Freezing one spin at a time: a lower bound for a C₁₄H₁₄ dianion with one hexagon in the Hubbard model

The neutral parent is C₁₄H₁₄, with the SMILES [CH2]C(=CC=C)c1cc([CH2])cc(C=C)c1. Its 14 carbons, numbered in that order, have one π orbital each, and the 14 bonds are 1–2–3–4–5, 6–7–8–9, 10–11–12–13, 2–6, 6–14, 8–10 and 11–14. The Hamiltonian is H = −t Σ hᵢⱼ + U Σ nᵢ↑nᵢ↓, where hᵢⱼ = Σσ (c†ᵢσ cⱼσ + h.c.) hops along a bond. Here t = 1 and U = 4, so energies are in units of t.

We bound E₀, the lowest energy of this finite lattice model with 16 π electrons, from below using only 14×14 matrices.

Bounds are rounded outwards (lower ones down, upper ones up), unless marked “about”. Gaps and percentages come from the printed numbers.

The Hückel levels are ±2.315, ±1.870, ±1.528, ±1.311, ±0.821, ±0.644 and 0 (twice), so 16 free electrons close a shell below a gap of 0.644. Minimizing the one-body part and the interaction separately gives about −8.98. From above, the best determinant found, with Sᶻ = 1, gives −0.112 and a matrix-product state of bond dimension 200 gives E₀ ≤ −2.045, a correlation energy of 1.933.

Every multiplet has a state with eight electrons of each spin. Write H = H↑ + H↓, where H↑ has the up spins' one-body terms and half of the interaction. The down electrons don't move in H↑ (a Falicov–Kimball model), so its minimum is found by freezing them on eight atoms, raising those by 2, and filling the lowest eight levels. H↓ has the same minimum. There are 3,003 patterns, and all were bounded in interval arithmetic in 0.3 s. These are the lowest eight and the highest two. A bond is cut if just one of its ends holds a frozen electron.

frozen on | equivalent patterns | bonds cut | moving electrons there | energy ≥
{2, 4, 6, 7, 8, 11, 12, 14} | 1 | 8 | 2.76 | −1.8084
{2, 4, 6, 8, 10, 11, 12, 14} | 1 | 8 | 2.77 | −1.8006
{2, 4, 6, 8, 11, 12, 13, 14} | 1 | 9 | 2.79 | −1.7990
{2, 4, 7, 8, 10, 11, 12, 14} | 1 | 9 | 2.75 | −1.7954
{2, 4, 6, 7, 8, 10, 12, 14} | 1 | 9 | 2.76 | −1.7865
{2, 4, 6, 7, 8, 11, 12, 13} | 1 | 9 | 2.81 | −1.7754
{2, 4, 6, 7, 8, 10, 11, 12} | 1 | 8 | 2.77 | −1.7675
{2, 4, 6, 8, 10, 11, 13, 14} | 1 | 9 | 2.79 | −1.7603
{1, 3, 5, 7, 9, 10, 12, 14} | 1 | 13 | 3.23 | −0.4960
{1, 3, 5, 7, 9, 10, 13, 14} | 1 | 12 | 3.27 | −0.3651

With {2, 4, 6, 7, 8, 11, 12, 14} frozen, the filled levels are −1.098, −1.018, −0.493, −0.458, −0.194, 0, 0.418 and 1.034, and the next is 1.942. Before rounding, the filled levels add up to the table's first energy, so E₀ ≥ 2×(−1.8084) = −3.6168. That closes 77% of the distance from −8.98 to the upper bound and leaves 81% of the correlation energy.

Nothing yet makes the frozen and the moving electrons share one density, as the two spins do at Sᶻ = 0 in any multiplet. Adding Σ wᵢ(nᵢ↑ − nᵢ↓) to H↑ and subtracting it from H↓ leaves H unchanged, and keeps the halves mirror images. A moving electron now pays wᵢ and a frozen one −wᵢ. The table gives densities per spin and atom for the pattern above, each rounded on its own, and tuned values of w, with w₁ = 0.

atom | frozen | moving | trial state | w
1 | 0 | 0.89 | 0.59 | 0
2 | 1 | 0.25 | 0.59 | −0.16
3 | 0 | 0.84 | 0.64 | −0.07
4 | 1 | 0.20 | 0.57 | −0.14
5 | 0 | 0.89 | 0.58 | −0.02
6 | 1 | 0.46 | 0.55 | −0.16
7 | 1 | 0.42 | 0.58 | −0.08
8 | 1 | 0.33 | 0.57 | −0.19
9 | 0 | 0.92 | 0.60 | 0.05
10 | 0 | 0.83 | 0.57 | −0.08
11 | 1 | 0.45 | 0.55 | −0.18
12 | 1 | 0.25 | 0.51 | −0.13
13 | 0 | 0.88 | 0.51 | −0.05
14 | 1 | 0.41 | 0.59 | −0.07

lowest patterns now | bonds cut | filled levels' sum ≥ | Σw over the pattern | energy ≥
{1, 2, 3, 4, 5, 7, 9, 11} | 7 | −1.9599 | −0.6 | −1.3599
{2, 4, 5, 7, 9, 11, 12, 13} | 9 | −2.0693 | −0.71 | −1.3593
{2, 4, 5, 7, 8, 9, 12, 14} | 10 | −2.0992 | −0.74 | −1.3592
{1, 2, 4, 6, 8, 11, 13, 14} | 10 | −2.3090 | −0.95 | −1.3590
{2, 4, 5, 9, 10, 12, 13, 14} | 10 | −1.9571 | −0.6 | −1.3571
{3, 6, 7, 9, 10, 11, 13, 14} | 8 | −1.9969 | −0.64 | −1.3569

So E₀ ≥ 2×(−1.3599) = −2.7198, and the gap shrinks by 57%, to 35% of the correlation energy. For other U and electron numbers N the same steps give:

U | N | a lowest pattern at w = 0 | bonds cut | E₀ ≥ | with tuned w | E₀ ≤ (determinant)
−4 | 16 | {1, 3, 5, 7, 9, 10, 12, 14} | 13 | −40.992 | −40.647 | −38.192
0.5 | 16 | {2, 4, 6, 8, 11, 12, 13, 14} | 9 | −14.996 | −14.737 | −14.643
2 | 16 | {2, 4, 6, 8, 11, 12, 13, 14} | 9 | −9.643 | −8.898 | −7.695
8 | 16 | {2, 4, 6, 7, 8, 11, 12, 14} | 8 | 6.375 | 7.233 | 10.501
16 | 16 | {2, 4, 6, 7, 10, 11, 12, 14} | 7 | 23.680 | 24.312 | 27.493
4 | 14 | {1, 3, 5, 6, 8, 11, 13} | 14 | −9.202 | −9.202 | −6.472
4 | 18 | {2, 3, 4, 6, 7, 8, 10, 11, 14} | 4 | 2.963 | 4.140 | 6.636